Ground state of 5 particles with the Coulomb repulsion 1/r on an oblate spheroid

5 identical classical particles lie on the spheroid ρ² + (z/0.5)² = 1 (ρ is the distance from the z axis). Each of the 10 pairs adds v = 1/r, with r the straight-line distance. Enclose the lowest energy E₀ over all configurations.

Bounds are rounded outwards (lower ones down, upper ones up). Gaps come from the printed bounds.

The tangent in r² at r = 1.58 gives v ≥ 0.94936 − 0.12677r² (rounded outwards). All points lie in a ball of squared radius 1, so Σ_pairs r² ≤ 25, and E₀ ≥ 6.324. A regular 5-gon at ρ = 1 has the distances 1.176, 1.902. Unrounded, they give v = 0.850651, 0.525731, so E₀ ≤ 6.88191.

The best of 600 numerical descents (point group D5h), with its particles grouped by place on the meridian, and with distances and energies from the unrounded positions:
particles | ρ | z | azimuths φ (°) | nearest r | Σv within
5 | 1 | 0 | 0 72 144 216 288 | 1.176 | 6.88191
The total, verified and rounded up, gives E₀ ≤ 6.88191.

Let K(x, x′) = Σ_m K_m(s, s′) cos m(φ − φ′), s being the place on the meridian. If each K_m is a positive semidefinite form in a few functions of s, then Σ_ij K, with i = j included, is a sum of squares. Subtracting it and sharing the one-body terms among the pairs gives E₀ ≥ 10 min [v − 2K(x, x′) + W(x) + W(x′)] with W = −K(x, x)/4. With functions adapted to the trial configuration above, a semidefinite program picks K at sampled positions, and the minimum is then bounded rigorously on small cells that cover all positions. Its dual, the relaxed optimum, is a pair distribution that no configuration need have. The table gives its (uncertified) particle count and mean z. Gaps are relative to 5a|v′(a)| = 4.24, with a = 1.18 the median nearest distance.
functions for m = 0, 1, … | relaxed optimum | lower bound | gap | seconds
2 1 | 5 at ≈0 | 6.324 | 13% | 4.9
4 1 1 | 5 at ≈0 | 6.764 | 2.8% | 5.8
5 3 2 1 | 5 at ≈0 | 6.88176 | 0.0035% | 5.4

A harmonic costs nothing on a thin ring where its own sum vanishes. On the trial's largest row, the unrounded angles give Σ_ij cos m(φ − φ′) = 0 for m = 1 to 3. Most of the best kernel's gap of 0.00015 is lost in passing from sampled positions to whole cells.

In all, 6.88176 ≤ E₀ ≤ 6.88191, a gap of 0.0035% against the tangent's 13%.